Lowest level of a dodecomino with free and hard walls

· A B C · ·
D E F G H I
J K · · · L

In the union of these 12 unit squares, a particle has the energy ∫|∇ψ|² + ∮αψ², so that ∂ψ/∂n + αψ = 0 on the boundary. Here α = ∞ (hard, ψ = 0) along the bottom of JK; and α = 0 (free, or Neumann) on every other wall. Bound the lowest eigenvalue λ, in the continuum. Then bound the probabilities of some well-occupied squares.

Bounds, including those on probabilities, are rounded outwards (lower ones down, upper ones up). Gaps and the probabilities' ranges come from the printed bounds.

Along a straight run of squares, the energy per unit probability is at least the lowest level of an interval with the same length and end coefficients.

direction | runs | length | α at the ends | level ≥
along x | ABC | 3 | 0, 0 | 0
along x | DEFGHI | 6 | 0, 0 | 0
along x | JK | 2 | 0, 0 | 0
along x | L | 1 | 0, 0 | 0
along y | AEK | 3 | 0, ∞ | 0.2741
along y | BF, CG, IL | 2 | 0, 0 | 0
along y | DJ | 2 | 0, ∞ | 0.6168
along y | H | 1 | 0, 0 | 0

No square's two runs are cheaper than B's, so slicing gives only λ ≥ 0.

From above, try a piecewise bilinear ψ with these corner values:

 ·  9 10 12 13  ·  ·
 5  7  9 12 15 18 19
 3  4  7 12 16 19 20
 0  0  0  ·  · 20 20

Summed over A to L, ∫|∇ψ|² = (28 + 40 + 34 + 52 + 76 + 106 + 76 + 60 + 12 + 76 + 204 + 4)/6 = 128 and ∫ψ² = (2770 + 4180 + 6100 + 838 + 1678 + 3652 + 6844 + 10434 + 13002 + 148 + 372 + 14044)/36 = 3559/2. So λ ≤ 256/3559 ≤ 0.07194.

Hersch's method gives each shared edge its own number p, and adds p∫ψ² over that edge to the energy on one side and −p∫ψ² on the other, which changes nothing in total. Each square then separates into intervals with these Robin coefficients at their ends (α at walls), and λ is at least the lowest square's level. The table gives each interval's two coefficients and its ground state, with rounded constants and coordinates measured within the square, and adds up the exact levels, each rounded down.

square | x ends: ground state | y ends: ground state | level ≥
A | (0, −0.208): cosh(0.472x) | (0.316, 0): cos(0.534(1−y)) | −0.2233 + 0.2853 = 0.0620
B | (0.208, −0.181): sinh(0.103x + 0.54) | (0.074, 0): cos(0.269(1−y)) | −0.0106 + 0.0722 = 0.0616
C | (0.181, 0): cos(0.413(1−x)) | (−0.105, 0): cosh(0.330(1−y)) | 0.1705 − 0.1088 = 0.0617
D | (0, −0.491): cosh(0.763x) | (0.833, 0): cos(0.803(1−y)) | −0.5829 + 0.6455 = 0.0626
E | (0.491, −0.514): cosh(0.527x + 1.7) | (1.088, −0.316): sin(0.582y + 0.49) | −0.2775 + 0.3389 = 0.0614
F | (0.514, −0.24): cos(0.371x − 0.95) | (0, −0.074): cosh(0.275y) | 0.1379 − 0.0759 = 0.0620
G | (0.24, −0.225): sinh(0.197x + 1.2) | (0, 0.105): cos(0.318y) | −0.0389 + 0.1014 = 0.0625
H | (0.225, −0.132): cos(0.248x − 0.74) | (0, 0): 1 | 0.0613
I | (0.132, 0): cos(0.356(1−x)) | (−0.063, 0): cosh(0.254(1−y)) | 0.1263 − 0.0644 = 0.0619
J | (0, −0.372): cosh(0.650x) | (∞, −0.833): sin(0.696y) | −0.4231 + 0.4845 = 0.0614
K | (0.372, 0): cos(0.575(1−x)) | (∞, −1.088): sinh(0.518y) | 0.3301 − 0.2687 = 0.0614
L | (0, 0): 1 | (0, 0.063): cos(0.248y) | 0.0616

Hence λ ≥ 0.0613, set by H. Subdividing tightens this. Each row below uses the optimal p on its grid for the lower bound, and Rayleigh–Ritz with piecewise biquadratic functions for the upper one. Graded parts grow as 1:3:5:… from both ends.

parts per side | numbers p | functions | lower | upper | gap/upper | time
1 | 14 | 64 | 0.0618 | 0.0666 | 7.2% | 9 ms
2 equal | 76 | 224 | 0.0642 | 0.0661 | 2.9% | 20 ms
4 graded | 344 | 832 | 0.06530 | 0.06584 | 0.82% | 40 ms
8 graded | 1456 | 3200 | 0.06564 | 0.06580 | 0.24% | 0.2 s
16 graded | 5984 | 12544 | 0.065746 | 0.065783 | 0.056% | 0.6 s

Add a potential ±v where the ground state has probability P. As a trial state it gives λ(±v) ≤ λ ± vP, so with λ ≤ 0.065783, Hersch's lower bounds on λ(+v) and λ(−v) confine P.

place | v | λ(+v) ≥ | λ(−v) ≥ | proved range of P | best trial state
L | 0.02 | 0.070057 | 0.061194 | 21.3% to 23.0% | 22.2%
I | 0.02 | 0.069751 | 0.061582 | 19.8% to 21.1% | 20.4%
H | 0.05 | 0.073607 | 0.057596 | 15.6% to 16.4% | 16.0%
G | 0.05 | 0.070865 | 0.060403 | 10.1% to 10.8% | 10.5%